Two-electron density-matrix bounds for cyanophosphaethyne (PCCN) with C2–N at 2 Å, (10e, 10o)

The model geometry is linear, with these bond lengths in Å: C1–P 1.55; C1–C2 1.37; C2–N 1.17. From there C2–N is set to 2 Å, the pieces moving rigidly. H is the Coulomb Hamiltonian of 10 electrons in the 10 natural orbitals of a ¹A₁ CASSCF/cc-pVDZ solution, with 12 inner orbitals (10 a₁, 1 b₁, 1 b₂) kept full. This finite model is defined by its integrals in double precision, and its lower bounds say nothing about the continuum.

Orbitals (C2v labels; main atomic weights):
1 (b₁), 2 (b₂): π(C1–P, C1–C2); C1 2p 51%, P 3p 31%
3 (a₁): σ(C2–N); N 2p 44%, C2 2p 28%
4 (b₁), 5 (b₂): π(C2–N); N 2p 56%, C2 2p 27%
6 (b₁), 7 (b₂): π*(C2–N); N 2p 44%, C2 2p 34%
8 (a₁): σ*(C2–N); N 2p 55%, C2 2s 23%
9 (b₁), 10 (b₂): π*(C1–P, C1–C2); C1 2p 48%, P 3p 30%

The determinant Φ with occupations |2222200000⟩ lies at −470.3730 hartree. E is H's lowest singlet eigenvalue, in millihartree (mEh) from there, and −E will be called the correlation energy. How closely does each positivity condition bound E, and what does it forbid?

Energy bounds are rounded outwards (lower ones down, upper ones up). The gaps and percentages that follow come from the printed numbers, and are rounded down where marked ≥.

⟨H⟩ is linear in the one- and two-electron density matrices (the moments), so its minimum under conditions that every state obeys is a lower bound, here certified in interval arithmetic. The minimizing moments are called the optimum. With annihilators a, occupations n = a†a and their total N, ⟨B†B⟩ ≥ 0 for any linear combination B of monomials aa (D), a†a† (Q) or a†a (G). For aaa (T1) or a†aa (T2), the three-electron terms cancel in ⟨B†B + BB†⟩ ≥ 0. The moments are spin-invariant, and obey the sum rules ⟨X(N − 10)⟩ = ⟨XS_z⟩ = 0 for X = 1 or a†a. So the 10 electrons form 15 singlet and 30 triplet pairs, as do the 10 holes. The 806 distinct moments fill blocks of these sizes.
operators | A₁ | A₂ | B₁ | B₂
D, Q, spin 0 | 23 | 16 | 8 | 8
D, Q, spin 1 | 13 | 16 | 8 | 8
G, spin 0 | 36 | 32 | 16 | 16
G, spin 1 | 36 | 32 | 16 | 16
T1, spin 1/2 | 66 | 64 | 100 | 100
T1, spin 3/2 | 24 | 32 | 32 | 32
T2, spin 1/2 | 200 | 192 | 304 | 304
T2, spin 3/2 | 90 | 96 | 132 | 132

H couples Φ by V = 279 mEh to a function with occupations |2221111000⟩ that lies Δ = 492 above it, so those two alone reach about Δ/2 − √(V² + Δ²/4) = −126. Full CI (5,068 ¹A₁ functions) gives a state Ψ with the leading weights |2222200000⟩ 0.376, |2221111000⟩ 0.107, |2220220000⟩ 0.103, |2222002000⟩ 0.103, |2220022000⟩ 0.039, |2211210100⟩ 0.028 and occupations 1.909, 1.909, 1.771, 1.399, 1.399, 0.604, 0.604, 0.230, 0.087, 0.087. With such a weight, Φ may lie well above the Hartree–Fock determinant, which would make relative gaps look smaller. Ψ proves E ≤ −423.99 and is numerically exact, so a lower bound's gap to that is its own slack. Among cheaper upper bounds, CISD (111 functions) gives −297, CISDT (555 functions) gives −311 and CISDTQ (1,745 functions) gives −401.

In the ladder, Pauli caps each spin orbital at one electron. An eigenvalue is the least value of a condition's mean square over B with coefficients of norm 1, and the last column has those below −10⁻⁵ of the next two conditions, at each optimum.
conditions | E ≥ | gap | gap over −E | seconds | eigenvalues
D | −6663 | 6239.01 | 1471% | 0.3 | Q −4.0, G −16
D+Pauli | −6078 | 5654.01 | 1334% | 0.4 | Q −1.0, G −6.7
DQ | −4106 | 3682.01 | 868% | 0.4 | G −4.0, T1 −0.50
DG | −486.0 | 62.01 | 15% | 0.6 | Q −0.11, T1 −0.12
DQG | −475.4 | 51.41 | 12% | 0.6 | T1 −0.036, T2 −0.051
DQG+T1 | −454.0 | 30.01 | 7.1% | 1.5 | T2 −0.019
DQG+T2 | −433.07 | 9.08 | 2.1% | 11 | T1 −0.00089
DQG+T1+T2 | −433.00 | 9.01 | 2.1% | 9.5 | –

D alone lets orbital 1 [π(C1–P, C1–C2)] hold 3.13 electrons, and Pauli closes 9.4% of the D gap.

The D+Pauli optimum violates Q, for example on orbital 1 [π(C1–P, C1–C2)]. For B = a†₁↑a†₁↓, B†B = (1−n₁↑)(1−n₁↓) = 1 − n₁↑ − n₁↓ + n₁↑n₁↓ has the mean 0.016 in Ψ, but −0.703 in that optimum. In all, Q closes 35% of the D+Pauli gap. Imposing this inequality alone gives E ≥ −5964, or 5.8% of the gain from Q.

The DQ optimum violates G, for example on orbitals 4, 5 [π(C2–N)] and 9, 10 [π*(C1–P, C1–C2)]. Take B₁ = a†₉↓a₁₀↓ and B₂ = a†₄↑a₅↑.
rounded mean of | Ψ | DQ
B₁†B₁ = (1−n₉↓)n₁₀↓ = n₁₀↓ − n₉↓n₁₀↓ | 0.039 | 0.341
B₂†B₂ = (1−n₄↑)n₅↑ = n₅↑ − n₄↑n₅↑ | 0.219 | −0.235
B₁†B₂ = a†₁₀↓a₉↓a†₄↑a₅↑ = a†₄↑a†₁₀↓a₉↓a₅↑ | 0.001 | 1.114
The last column's −0.235 for B₂ is already impossible, and the cross term makes it worse. For B = B₁ − B₂, ⟨B†B⟩ = 0.341 − 0.235 − 2×1.114 = −2.122, against 0.256 in Ψ. In all, G closes 99% of the DQ gap. Imposing this 2×2 block alone gains next to nothing. All of G on these 4 orbitals gives E ≥ −4102, or 0.1% of the gain from G.

The DG optimum violates Q, for example on orbitals 4 [π(C2–N)] and 6 [π*(C2–N)]. Take B₁ = a†₆↑a†₆↓ and B₂ = a†₄↑a†₄↓.
rounded mean of | Ψ | DG
B₁†B₁ = (1−n₆↑)(1−n₆↓) = 1 − n₆↑ − n₆↓ + n₆↑n₆↓ | 0.591 | 0.635
B₂†B₂ = (1−n₄↑)(1−n₄↓) = 1 − n₄↑ − n₄↓ + n₄↑n₄↓ | 0.194 | 0.154
B₁†B₂ = a₆↓a₆↑a†₄↑a†₄↓ = a†₄↑a†₄↓a₆↓a₆↑ | −0.330 | −0.336
In the last column the cross term's size exceeds the Cauchy–Schwarz limit √(0.635×0.154) = 0.313. For B = B₁ + 2B₂, ⟨B†B⟩ = 0.635 + 4×0.154 − 4×0.336 = −0.093, against 0.047 in Ψ. In all, Q closes 17% of the DG gap. Imposing this 2×2 block alone gains next to nothing. All of Q on these 2 orbitals gives E ≥ −485.5, or 4.7% of the gain from Q.

The DQG optimum violates T1, for example on orbitals 3 [σ(C2–N)], 4 [π(C2–N)] and 8 [σ*(C2–N)]. Take B₁ = a₄↓a₄↑a₃↑ and B₂ = a₈↓a₈↑a₃↑ (braces are anticommutators).
rounded mean of | Ψ | DQG
{B₁†, B₁} = n₃↑n₄↑n₄↓ + (1−n₃↑)(1−n₄↑)(1−n₄↓) = 1 − n₃↑ − n₄↑ − n₄↓ + n₃↑n₄↑ + n₃↑n₄↓ + n₄↑n₄↓ | 0.572 | 0.586
{B₂†, B₂} = n₃↑n₈↑n₈↓ + (1−n₃↑)(1−n₈↑)(1−n₈↓) | 0.003 | −0.002
{B₁†, B₂} = [n₃↑ + (1−n₃↑)]a†₄↑a†₄↓a₈↓a₈↑ = a†₄↑a†₄↓a₈↓a₈↑ | −0.021 | −0.073
The last column's −0.002 for B₂ is already impossible, and the cross term makes it worse. For B = B₁ + 5B₂, ⟨B†B + BB†⟩ = 0.586 − 25×0.002 − 10×0.073 = −0.194, against 0.437 in Ψ. In all, T1 closes 42% of the DQG gap. Imposing this 2×2 block alone gives E ≥ −475.1, or 1.4% of the gain from T1. All of T1 on these 3 orbitals gives E ≥ −475.1, or 1.4% of that gain.

The DQG optimum violates T2, for example on orbitals 3 [σ(C2–N)], 5 [π(C2–N)], 6, 7 [π*(C2–N)] and 8 [σ*(C2–N)]. Take B₁ = a†₆↓a₇↑a₅↑ and B₂ = a†₆↓a₈↑a₃↑.
rounded mean of | Ψ | DQG
{B₁†, B₁} = n₅↑(1−n₆↓)n₇↑ + (1−n₅↑)n₆↓(1−n₇↑) = n₆↓ − n₅↑n₆↓ + n₅↑n₇↑ − n₆↓n₇↑ | 0.032 | 0.013
{B₂†, B₂} = n₃↑(1−n₆↓)n₈↑ + (1−n₃↑)n₆↓(1−n₈↑) | 0.018 | −0.002
{B₁†, B₂} = [(1−n₆↓) + n₆↓]a†₅↑a†₇↑a₈↑a₃↑ = a†₅↑a†₇↑a₈↑a₃↑ | −0.005 | −0.012
The last column's −0.002 for B₂ is already impossible, and the cross term makes it worse. For B = B₁ + B₂, ⟨B†B + BB†⟩ = 0.013 − 0.002 − 2×0.012 = −0.013, against 0.040 in Ψ. In all, T2 closes 82% of the DQG gap. Imposing this 2×2 block alone gains next to nothing. All of T2 on these 5 orbitals gives E ≥ −473.8, or 3.8% of the gain from T2.

The DQG+T1 optimum violates T2, for example on orbitals 3 [σ(C2–N)], 4, 5 [π(C2–N)], 7 [π*(C2–N)] and 9, 10 [π*(C1–P, C1–C2)]. Take B₁ = a†₇↓a₇↑a₄↑, B₂ = a†₅↓a₅↑a₄↑, B₃ = a†₁₀↓a₉↑a₅↑ and B₄ = a†₃↓a₄↑a₃↑, with {B₁†, B₃} = {B₃†, B₄} = 0.
rounded mean of | Ψ | DQG+T1
{B₁†, B₁} = n₄↑n₇↑(1−n₇↓) + (1−n₄↑)(1−n₇↑)n₇↓ = n₇↓ + n₄↑n₇↑ − n₄↑n₇↓ − n₇↑n₇↓ | 0.07966 | 0.08523
{B₂†, B₂} = n₄↑n₅↑(1−n₅↓) + (1−n₄↑)(1−n₅↑)n₅↓ | 0.05444 | 0.04754
{B₃†, B₃} = n₅↑n₉↑(1−n₁₀↓) + (1−n₅↑)(1−n₉↑)n₁₀↓ | 0.03313 | 0.03649
{B₄†, B₄} = n₃↑(1−n₃↓)n₄↑ + (1−n₃↑)n₃↓(1−n₄↑) | 0.03032 | 0.01707
{B₁†, B₂} = [n₄↑ + (1−n₄↑)]a†₅↓a†₇↑a₇↓a₅↑ = a†₅↓a†₇↑a₇↓a₅↑ | 0.02626 | 0.01245
{B₁†, B₄} = −[n₄↑ + (1−n₄↑)]a†₃↓a†₇↑a₇↓a₃↑ = −a†₃↓a†₇↑a₇↓a₃↑ | 0.00391 | −0.00489
{B₂†, B₃} = −[n₅↑ + (1−n₅↑)]a†₄↑a†₁₀↓a₉↑a₅↓ = −a†₄↑a†₁₀↓a₉↑a₅↓ | −0.00724 | −0.01395
{B₂†, B₄} = −[n₄↑ + (1−n₄↑)]a†₃↓a†₅↑a₅↓a₃↑ = −a†₃↓a†₅↑a₅↓a₃↑ | 0.02277 | 0.02557
For B = B₁ − 5B₂ − 2B₃ + 8B₄, the last column gives ⟨B†B + BB†⟩ = 0.08523 + 25×0.04754 + 4×0.03649 + 64×0.01707 − 10×0.01245 − 16×0.00489 − 20×0.01395 − 80×0.02557 = −0.01517, against 1.34722 in Ψ. In all, T2 closes 70% of the DQG+T1 gap. Imposing this 4×4 block alone gains next to nothing. All of T2 on these 6 orbitals gains next to nothing.

The optima's moments, here and above, are uncertified. In this selection, n with no arrow counts both spins, and S is an orbital's spin.
rounded mean of | Ψ | DQG+T1+T2 | DQG+T1 | DQG | DQ
n₁, n₂ | 1.909 | 1.901 | 1.892 | 1.886 | 1.000
n₃ | 1.771 | 1.774 | 1.787 | 1.793 | 1.000
n₄, n₅ | 1.399 | 1.427 | 1.443 | 1.432 | 1.000
n₆, n₇ | 0.604 | 0.577 | 0.564 | 0.571 | 1.000
n₈ | 0.230 | 0.231 | 0.224 | 0.230 | 1.000
n₉, n₁₀ | 0.087 | 0.092 | 0.096 | 0.099 | 1.000
a†₆↑a†₆↓a₄↓a₄↑ | −0.330 | −0.323 | −0.326 | −0.310 | 0.000
a†₈↑a†₈↓a₃↓a₃↑ | −0.216 | −0.209 | −0.221 | −0.210 | 0.000
a†₉↑a†₉↓a₁↓a₁↑ | −0.110 | −0.112 | −0.132 | −0.159 | 0.000
S₄·S₅ | −0.078 | −0.076 | −0.077 | −0.087 | 0.551
S₆·S₇ | −0.077 | −0.076 | −0.073 | −0.091 | 0.528

So −433.00 ≤ E ≤ −423.99. CISD provably holds at least 297/475.4 ≥ 62.4% of the correlation energy by DQG, and 297/433.00 ≥ 68.5% by DQG+T1+T2.